Ground-state positivity for the transverse-field Ising model on an open chain of four sites

Each site has a spin ½ with Pauli matrices X, Y, Z, and a string is a product of these. Without a trial state, bound ⟨O⟩ from below in every ground state, for
  (a) H = −3Z₁Z₂ − 3Z₂Z₃ − 3Z₃Z₄ − 5X₁ − 2X₂ − 2X₃ − 5X₄
    O = Z₁Z₂
  (b) H = Z₁Z₂ + 3Z₂Z₃ + Z₃Z₄ − 3X₁ − 2X₂ − 2X₃ − 3X₄
    O = X₃
  (c) H = −Z₁Z₂ − Z₂Z₃ − Z₃Z₄ − 2X₁ − 2X₂ − 2X₃ − 2X₄
    O = Z₃Z₄
  (d) H = −Z₁Z₂ − Z₂Z₃ − Z₃Z₄ − X₁ − 2X₂ − X₃ − X₄
    O = Z₁Z₂

Lower bounds are rounded down. Percentages come from the rounded numbers as printed.

(a) No operator A can lower a ground state's energy E₀, so ⟨A†[H, A]⟩ = ⟨A†(H − E₀)A⟩ ≥ 0. Write Re for the Hermitian part. Squares have nonnegative means in any state. A commutator with H has mean 0 in any eigenstate. Take
  A₁ = 5X₁ + 2iY₁Z₂
    [H, A₁] = −30iY₁Z₂ − 12X₁ + 20Z₁Z₂ − 8Y₁Y₂
    Re(A₁†[H, A₁]) = −120 + 174Z₁Z₂ + 40X₁ + 16X₂
  A₂ = Y₂Z₃ − 2iX₁X₂
    [H, A₂] = 6iZ₁X₂Z₃ + 6iX₂ − 12X₁Y₂Z₃ − 4iZ₂Z₃ + 4iY₂Y₃
    Re(A₂†[H, A₂]) = 6Z₁Z₂ + 30Z₂Z₃ − 24X₁ + 4X₂ + 4X₃
  A₃ = 5Z₁Z₂ − 2X₁ − 3Z₁Z₃ − 4iZ₁Y₂
    A₃†A₃ = 54 − 30Z₂Z₃ − 40X₂ + 16Y₁Y₂
  i[H, Y₁Z₂]/2 = −3X₁ + 5Z₁Z₂ − 2Y₁Y₂, whose mean is 0
Let W = 5Re(A₁†[H, A₁]) + 2Re(A₂†[H, A₂]) + 2A₃†A₃ + 16(i[H, Y₁Z₂]/2), and compare it with O term by term:
operator | coefficient in W | in 962·O
Z₁Z₂ | 5·174 + 2·6 + 16·5 = 962 | 962
X₁ | 5·40 + 2·(−24) + 16·(−3) = 104 | 0
X₂ | 5·16 + 2·4 + 2·(−40) = 8 | 0
Z₂Z₃ | 2·30 + 2·(−30) = 0 | 0
X₃ | 2·4 = 8 | 0
Y₁Y₂ | 2·16 + 16·(−2) = 0 | 0
1 | 5·(−120) + 2·54 = −492 | 0
So 962·O = W + 492 − 104X₁ − 8X₂ − 8X₃. As ⟨W⟩ ≥ 0 and no string's mean exceeds 1 in size, ⟨O⟩ ≥ (492 − 104 − 8 − 8)/962 = 186/481 ≥ 0.3866.

Numerically (uncertified) the mean is 0.426, of which the bound proves 91%.

(b) Take
  A₁ = 2Z₃ − iY₃
    [H, A₁] = −6Z₂X₃ − 2X₃Z₄ + 8iY₃ − 4Z₃
    Re(A₁†[H, A₁]) = −16 − 6Z₂Z₃ − 2Z₃Z₄ + 20X₃
  A₂ = 9Y₃ + 4iZ₃ + 6iZ₂X₃ + 2iX₃Z₄
    A₂†A₂ = 137 − 72X₃ + 108Z₂Z₃ + 36Z₃Z₄ + 24Z₂Z₄
Let W = 18Re(A₁†[H, A₁]) + A₂†A₂:
operator | in W | in 288·O
X₃ | 18·20 − 72 = 288 | 288
Z₂Z₃ | 18·(−6) + 108 = 0 | 0
Z₃Z₄ | 18·(−2) + 36 = 0 | 0
Z₂Z₄ | 24 | 0
1 | 18·(−16) + 137 = −151 | 0
So 288·O = W + 151 − 24Z₂Z₄. Thus ⟨O⟩ ≥ (151 − 24)/288 = 127/288 ≥ 0.4409.

Numerically the mean is 0.774, of which the bound proves 57%.

(c) Take
  A₁ = 4X₄ + iZ₃Y₄
    [H, A₁] = −8iZ₃Y₄ − 2X₄ − 4Y₃Y₄ + 4Z₃Z₄
    Re(A₁†[H, A₁]) = −16 + 34Z₃Z₄ + 4X₃ + 4X₄
  A₂ = 6Z₃Z₄ − 2X₃ − 3iY₃Z₄ − 4iZ₃Y₄
    A₂†A₂ = 65 − 36X₃ − 48X₄ − 12Z₃Z₄ + 16Y₃Y₄ + 24X₃X₄
  i[H, Z₃Y₄]/2 = −X₄ − 2Y₃Y₄ + 2Z₃Z₄, whose mean is 0
Let W = 14Re(A₁†[H, A₁]) + A₂†A₂ + 8(i[H, Z₃Y₄]/2):
operator | in W | in 480·O
Z₃Z₄ | 14·34 − 12 + 8·2 = 480 | 480
X₃ | 14·4 − 36 = 20 | 0
X₄ | 14·4 − 48 + 8·(−1) = 0 | 0
Y₃Y₄ | 16 + 8·(−2) = 0 | 0
X₃X₄ | 24 | 0
1 | 14·(−16) + 65 = −159 | 0
So 480·O = W + 159 − 20X₃ − 24X₃X₄. Thus ⟨O⟩ ≥ (159 − 20 − 24)/480 = 23/96 ≥ 0.2395.

Numerically the mean is 0.250, of which the bound proves 96%.

(d) Take
  A₁ = 3X₁ + iY₁Z₂
    [H, A₁] = −6iY₁Z₂ − 2X₁ + 2Z₁Z₂ − 4Y₁Y₂
    Re(A₁†[H, A₁]) = −12 + 20Z₁Z₂ + 2X₁ + 4X₂
  A₂ = 3Z₁Z₂ − X₁ − iY₁Z₂ − 2iZ₁Y₂
    A₂†A₂ = 15 − 6X₁ − 12X₂ − 2Z₁Z₂ + 4Y₁Y₂ + 4X₁X₂
  i[H, Y₁Z₂]/2 = −X₁ + Z₁Z₂ − 2Y₁Y₂, whose mean is 0
Let W = 4Re(A₁†[H, A₁]) + A₂†A₂ + 2(i[H, Y₁Z₂]/2):
operator | in W | in 80·O
Z₁Z₂ | 4·20 − 2 + 2 = 80 | 80
X₁ | 4·2 − 6 + 2·(−1) = 0 | 0
X₂ | 4·4 − 12 = 4 | 0
Y₁Y₂ | 4 + 2·(−2) = 0 | 0
X₁X₂ | 4 | 0
1 | 4·(−12) + 15 = −33 | 0
So 80·O = W + 33 − 4X₂ − 4X₁X₂. Thus ⟨O⟩ ≥ (33 − 4 − 4)/80 = 5/16 = 0.3125.

Numerically the mean is 0.352, of which the bound proves 89%.